Saturation field of competing exchange on an eight-coordinated trigonal net, J = (1, 1, −1)

Spins 1/2 sit on an infinite eight-coordinated trigonal net. Its 3D cell has six sites (A1 to A6), and A6(1,1,−1) is A6 shifted by (1,1,−1) cells. Each cell's 24 bonds form three symmetry classes:
class 1, J₁ = 1: A1–A6, A1–A6(1,1,−1), A2–A4, A2–A4(1,1,−1), A3–A5, A3–A5(1,1,−1) (making chains)
class 2, J₂ = 1: A1–A2, A1–A2(0,1,1), A1–A3, A1–A3(−1,1,0), A2–A3, A2–A3(−1,0,−1), A4–A5, A4–A5(−1,0,−1), A4–A6, A4–A6(0,−1,−1), A5–A6, A5–A6(1,−1,0) (making sheets)
class 3, J₃ = −1: A1–A2(0,1,0), A1–A3(−1,0,0), A2–A3(0,0,−1), A4–A5(−1,0,0), A4–A6(0,0,−1), A5–A6(0,−1,0) (making chains)
H = Σ J Sᵢ·Sⱼ − h Σ Sᶻᵢ counts each bond once, with ħ = 1. Bound h*, the least h at which the fully polarized state is a ground state.

Bounds are rounded outwards (lower ones down, upper ones up), and a tiny safety margin can shift even round values. Gaps and percentages come from the printed bounds.

Let p₁, p₂, p₃ average the singlet projector Π = 1/4 − S·S by class, and n average ν = 1/2 − Sᶻ. A cell's energy exceeds the polarized state's by −6p₁ − 12p₂ + 6p₃ + 6hn. Since 0 ≤ Πᵢⱼ ≤ νᵢ + νⱼ, and the antiferromagnetic couplings sum to 6 at A1, h* ≤ 6.

Give a magnon, or one flipped spin, the amplitudes u = 4, −4, 1, 4, 1, −4 on A1, A2, A3, A4, A5, A6, changing sign with each step along the second or third axis. A bond's Π is then (Δu)²/2, and by class Σ(Δu)² is 4 × 8² = 256, 4 × 3² + 4 × 5² + 4 × 8² = 392 and 4 × 3² = 36. So h* ≥ (256 + 392 − 36)/(2 × 66) = 51/11 > 4.636.

Each of these optimized states lies below the polarized one for h under its entry, by interval arithmetic.
state | h* ≥
one magnon, with Bloch phases (0°, 180°, 180°) per cell | 4.637
24 unentangled spins, repeated by (1,1,−1) (1,−1,1) (1,−1,−1), with n = 0.06 | 4.334
two 12-site clusters, repeated by (1,1,−1) (1,−1,1) (1,−1,−1), with n = 0.07 | 4.336
two 12-site clusters joined by eight 3-site gates, repeated by (1,1,−1) (1,−1,1) (1,−1,−1), with n = 0.08 | 4.338
A search for compact bound states of two, three or four magnons found none that beats one magnon.

Spread the coefficients of −6p₁ − 12p₂ + 6p₃ + 6hn over a cluster to make an operator W, perhaps with added terms whose weights cancel over equivalent places. If W ≥ 0, then summing its symmetry copies shows that no state lies below the polarized one, so h* ≤ h. Here are five of 38 clusters tried with tuned weights, each the best trade-off of bound and simplicity in its size range, except IV, picked as a weaker contrast:
I, a square with three of its 22 neighbours: A1, A2, A4, A6, A5, A3, A3(−1,0,0)
II, a square with five of its 22 neighbours: A1, A2, A4, A6, A5, A3, A3(−1,0,0), A5(−1,0,0), A6(0,0,−1)
III, a class-2 triangle with six of its 18 neighbours and three further sites: A1, A2, A3, A1(0,−1,0), A2(0,0,1), A3(−1,0,0), A4(1,1,−1), A5(1,1,−1), A6(1,1,−1), A4(1,1,0), A5(0,1,−1), A6(1,0,−1)
IV, a square with six of its 22 neighbours and two further sites: A1, A2, A1(0,−1,0), A3(−1,0,0), A3, A2(0,0,1), A4, A5(0,1,−1), A6, A6(1,0,−1), A5, A4(1,1,0)
V, a class-3 bond with eight of its 14 neighbours and four further sites: A1, A2(0,1,0), A3(0,1,0), A3(−1,1,0), A1(0,1,0), A2(0,1,1), A4(0,1,0), A6(1,1,−1), A6, A4(1,2,−1), A5(0,1,0), A5(0,2,−1), A6(0,1,0), A4(1,2,0)
The table has the best h at which a search by Newton's method certified each, to 0.001, with the number of free weights in brackets.
cluster | sites | equal weights | tuned weights | added pair terms | added three-site terms | gap relative to 4.637 | seconds
I | 7 | 5.834 | 5.001 (13) | 4.733 (37) | 4.733 (91) | 2.1% | 0.8
II | 9 | 6.583 | 4.733 (18) | 4.687 (58) | not run | 1.1% | 2
III | 12 | 4.733 | 4.733 (2) | 4.733 (4) | not run | 2.1% | 3
IV | 12 | 5.001 | 5.001 (2) | 4.733 (6) | not run | 2.1% | 3
V | 14 | 5.619 | 4.733 (16) | 4.733 (78) | not run | 2.1% | 22

At h = 4.74, number the sites of III from 1 to 12 and share out these weights evenly:
Π, class 1, total −6: −6 over 1–9, 2–7, 3–8, 4–12, 5–10, 6–11
Π, class 2, total −12: −6 over 1–2, 1–3, 2–3, 10–11, 10–12, 11–12; −6 over 4–5, 4–6, 5–6, 7–8, 7–9, 8–9
Π, class 3, total 6: 6 over 1–6, 2–4, 3–5, 7–11, 8–12, 9–10
ν, total 28.44: 14.24 over 1, 2, 3, 10, 11, 12; 14.2 over 4, 5, 6, 7, 8, 9
With 1 to 6 flipped spins, W's lowest levels are 0.0040, 0.24, 0.85, 1.7, 3.2, 4.8, and no other sector of flipped spins goes below the least of them. Interval Cholesky factorization proves W ≥ 0.0039 outside the polarized state, where it vanishes, so h* ≤ 4.74. The table's 4.733 comes from a separate certificate at that h, with equal weights.

The best upper bound is the table's entry for II with added pair terms, whose certificate isn't printed. So 4.637 ≤ h* ≤ 4.687. Cluster II closes 96% of the distance from 6 to 4.637. No state tried beats the single magnon's 4.637, but the bounds leave room for one.